Staging in an intercalation compound, with V₃, V₄, V₅, V₆, W and μ

Each gallery of an infinite layered host is empty or full, n = 0 or 1, and full galleries must be at least 3 apart. The energy is the sum over i of w = V₃nᵢ₋₃nᵢ + V₄nᵢ₋₄nᵢ + V₅nᵢ₋₅nᵢ + V₆nᵢ₋₆nᵢ + Wnᵢ₋₆nᵢ₋₃nᵢ − μnᵢ. Bound the least energy per gallery, E₀, over all sequences, for (V₃, V₄, V₅, V₆, W, μ) = (3, 3, 2, 2, −1, 4), (2, −2, 1, 1, −1, 6) and (1, 5, 1, 7, −1, 17).

A sequence is a walk v → v′ on 13 states, the last six symbols, and w(x) is the cost of appending x, with × if that is forbidden. For any function u, u(v′) − u(v) telescopes, so E₀ ≥ min [w + u(v′) − u(v)] over all steps. Any cycle's mean cost is an upper bound, and the best u reaches the minimum mean cycle.

For (3, 3, 2, 2, −1, 4), no step is cheaper than appending 1 to 000000, so E₀ ≥ −4. Howard's policy iteration chooses one step p from each state, at first the cheapest. It keeps the best cycle, reroutes the states that miss it, and solves u(v) = w − (cycle mean) + u(v′) along p. The next round takes the steps of least w + u(v′). The table gives each round's p, after rerouting, and its u.

v | w(0) | w(1) | p₁ | u₁ | p₂ | u₂ | p₃ | u₃
000000 | 0 | −4 | 1 | −22/7 | 1 | −13/4 | 1 | 0
000001 | 0 | × | 0 | 4/7 | 0 | 3/8 | 0 | 24/7
000010 | 0 | × | 0 | 2/7 | 0 | 0 | 0 | 20/7
000100 | 0 | −1 | 1 | 0 | 1 | −3/8 | 0 | 16/7
001000 | 0 | −1 | 1 | −1/7 | 0 | −7/8 | 0 | 12/7
001001 | 0 | × | 0 | 5/7 | 0 | 1/4 | 0 | 24/7
010000 | 0 | −2 | 1 | −8/7 | 1 | −5/4 | 0 | 8/7
010001 | 0 | × | 0 | 4/7 | 0 | 3/8 | 0 | 24/7
010010 | 0 | × | 0 | 3/7 | 0 | −1/8 | 0 | 20/7
100000 | 0 | −2 | 1 | −8/7 | 0 | −23/8 | 0 | 4/7
100001 | 0 | × | 0 | 4/7 | 0 | 3/8 | 0 | 24/7
100010 | 0 | × | 0 | 2/7 | 0 | 0 | 0 | 20/7
100100 | 0 | 0 | 0 | 1/7 | 0 | −1/2 | 0 | 16/7

Gaps are relative to the full range of the energy per gallery, from the minimum to the maximum mean cycle, 4/7.
Round 1: repeating (1000100) gives E₀ ≤ −2/7. The worst step, 100000 → 000000, gives E₀ ≥ −22/7 + 8/7 = −2, a gap of 300%.
Round 2: repeating (01000010) gives E₀ ≤ −3/8. The worst step, 010000 → 100000, gives E₀ ≥ −23/8 + 5/4 = −13/8, a gap of 219%.
Round 3: repeating (1000000) gives E₀ ≤ −4/7. Take u = u₃. Then no excess Δ = w + u(v′) − u(v) + 4/7 is negative:

v | u | Δ(0) | Δ(1)
000000 | 0 | 4/7 | 0
000001 | 24/7 | 0 | ×
000010 | 20/7 | 0 | ×
000100 | 16/7 | 0 | 5/7
001000 | 12/7 | 0 | 9/7
001001 | 24/7 | 0 | ×
010000 | 8/7 | 0 | 6/7
010001 | 24/7 | 0 | ×
010010 | 20/7 | 0 | ×
100000 | 4/7 | 0 | 10/7
100001 | 24/7 | 0 | ×
100010 | 20/7 | 0 | ×
100100 | 16/7 | 0 | 12/7

Δ vanishes along 000001 → 000010 → 000100 → 001000 → 010000 → 100000 → 000000 → 000001, which repeats (0000001), which is stage 7, so E₀ = −μ/7 = −4/7. No other cycle ties. A cheapest fault, …(0000001) 00000001 (0000001)…, pays 4/7 on 000000 → 000000. Now vary μ alone. As E₀ is concave, certificates at the crossings and limits (not shown) prove the whole table.

a ground state | E₀ | range
(0) | 0 | μ ≤ 0
(0000001) | −μ/7 | 0 ≤ μ ≤ 21/4
(0000001001) | (3 − 2μ)/10 | 21/4 ≤ μ ≤ 13/2
(0001001) | (6 − 2μ)/7 | 13/2 ≤ μ ≤ 10
(001) | (4 − μ)/3 | μ ≥ 10

For (2, −2, 1, 1, −1, 6), no step is cheaper than appending 1 to 001000, so E₀ ≥ −2 − 6 = −8.

v | w(0) | w(1) | p₁ | u₁ | p₂ | u₂
000000 | 0 | −6 | 1 | −14/3 | 1 | 0
000001 | 0 | × | 0 | 0 | 0 | 4
000010 | 0 | × | 0 | −4/3 | 0 | 2
000100 | 0 | −4 | 1 | −8/3 | 0 | 0
001000 | 0 | −8 | 1 | −20/3 | 1 | −2
001001 | 0 | × | 0 | 0 | 0 | 4
010000 | 0 | −5 | 1 | −11/3 | 1 | 1
010001 | 0 | × | 0 | 0 | 0 | 4
010010 | 0 | × | 0 | −4/3 | 0 | 2
100000 | 0 | −5 | 1 | −11/3 | 1 | 1
100001 | 0 | × | 0 | 0 | 0 | 4
100010 | 0 | × | 0 | −4/3 | 0 | 2
100100 | 0 | −4 | 1 | −8/3 | 0 | 0

Gaps are relative to the full range, 2.
Round 1: repeating (001) gives E₀ ≤ −4/3. A worst step, 000100 → 001000, gives E₀ ≥ −20/3 + 8/3 = −4, a gap of 133%.
Round 2: repeating (0100) gives E₀ ≤ −2. Take u = u₂. Then no excess Δ = w + u(v′) − u(v) + 2 is negative:

v | u | Δ(0) | Δ(1)
000000 | 0 | 2 | 0
000001 | 4 | 0 | ×
000010 | 2 | 0 | ×
000100 | 0 | 0 | 2
001000 | −2 | 5 | 0
001001 | 4 | 0 | ×
010000 | 1 | 2 | 0
010001 | 4 | 0 | ×
010010 | 2 | 0 | ×
100000 | 1 | 1 | 0
100001 | 4 | 0 | ×
100010 | 2 | 0 | ×
100100 | 0 | 0 | 2

Δ vanishes along 010001 → 100010 → 000100 → 001000 → 010001, which repeats (0001), which is stage 4, so E₀ = (V₄ − μ)/4 = −2. No other cycle ties. A cheapest fault, …(0001) 0010001 (0001)…, pays 2 on 000100 → 001001. Now vary μ alone.

a ground state | E₀ | range
(0) | 0 | μ ≤ −2
(0001) | (−2 − μ)/4 | −2 ≤ μ ≤ 14
(001) | (2 − μ)/3 | μ ≥ 14

For (1, 5, 1, 7, −1, 17), no step is cheaper than appending 1 to 000000, so E₀ ≥ −17.

v | w(0) | w(1) | p₁ | u₁ | p₂ | u₂
000000 | 0 | −17 | 1 | −59/3 | 1 | −9
000001 | 0 | × | 0 | −6 | 0 | 4
000010 | 0 | × | 0 | −28/3 | 0 | 0
000100 | 0 | −16 | 1 | −38/3 | 1 | −4
001000 | 0 | −12 | 1 | −44/3 | 0 | −4
001001 | 0 | × | 0 | 0 | 0 | 8
010000 | 0 | −16 | 1 | −56/3 | 1 | −8
010001 | 0 | × | 0 | −6 | 0 | 4
010010 | 0 | × | 0 | −10/3 | 0 | 4
100000 | 0 | −10 | 1 | −38/3 | 0 | −5
100001 | 0 | × | 0 | −6 | 0 | 4
100010 | 0 | × | 0 | −28/3 | 0 | 0
100100 | 0 | −10 | 1 | −20/3 | 0 | 0

Gaps are relative to the full range, 4.
Round 1: repeating (001) gives E₀ ≤ −10/3. The worst step, 100100 → 001000, gives E₀ ≥ −44/3 + 20/3 = −8, a gap of 117%.
Round 2: repeating (01000010) gives E₀ ≤ −4. Take u = u₂. Then no excess Δ = w + u(v′) − u(v) + 4 is negative:

v | u | Δ(0) | Δ(1)
000000 | −9 | 4 | 0
000001 | 4 | 0 | ×
000010 | 0 | 0 | ×
000100 | −4 | 4 | 0
001000 | −4 | 0 | 0
001001 | 8 | 0 | ×
010000 | −8 | 7 | 0
010001 | 4 | 0 | ×
010010 | 4 | 0 | ×
100000 | −5 | 0 | 3
100001 | 4 | 0 | ×
100010 | 0 | 0 | ×
100100 | 0 | 0 | 2

Δ vanishes along 001001 → 010010 → 100100 → 001000 → 010001 → 100010 → 000100 → 001001, which repeats (0001001), with spacings 4 and 3, so E₀ = (V₃ + V₄ − 2μ)/7 = −4. Other cycles, such as (00001001), have no excess either. In all, 11 steps on 10 states lie on such cycles. The largest eigenvalue of their adjacency matrix is the root 1.0970 of x⁸ − x − 1, whose logarithm, 0.093, is the residual entropy per gallery. Now vary μ alone.

a ground state | E₀ | range
(0) | 0 | μ ≤ 0
(0000001) | −μ/7 | 0 ≤ μ ≤ 7/4
(0000001001) | (1 − 2μ)/10 | 7/4 ≤ μ ≤ 3
(00001001) | (1 − μ)/4 | 3 ≤ μ ≤ 17
(0001001) | (6 − 2μ)/7 | 17 ≤ μ ≤ 31
(001) | (7 − μ)/3 | μ ≥ 31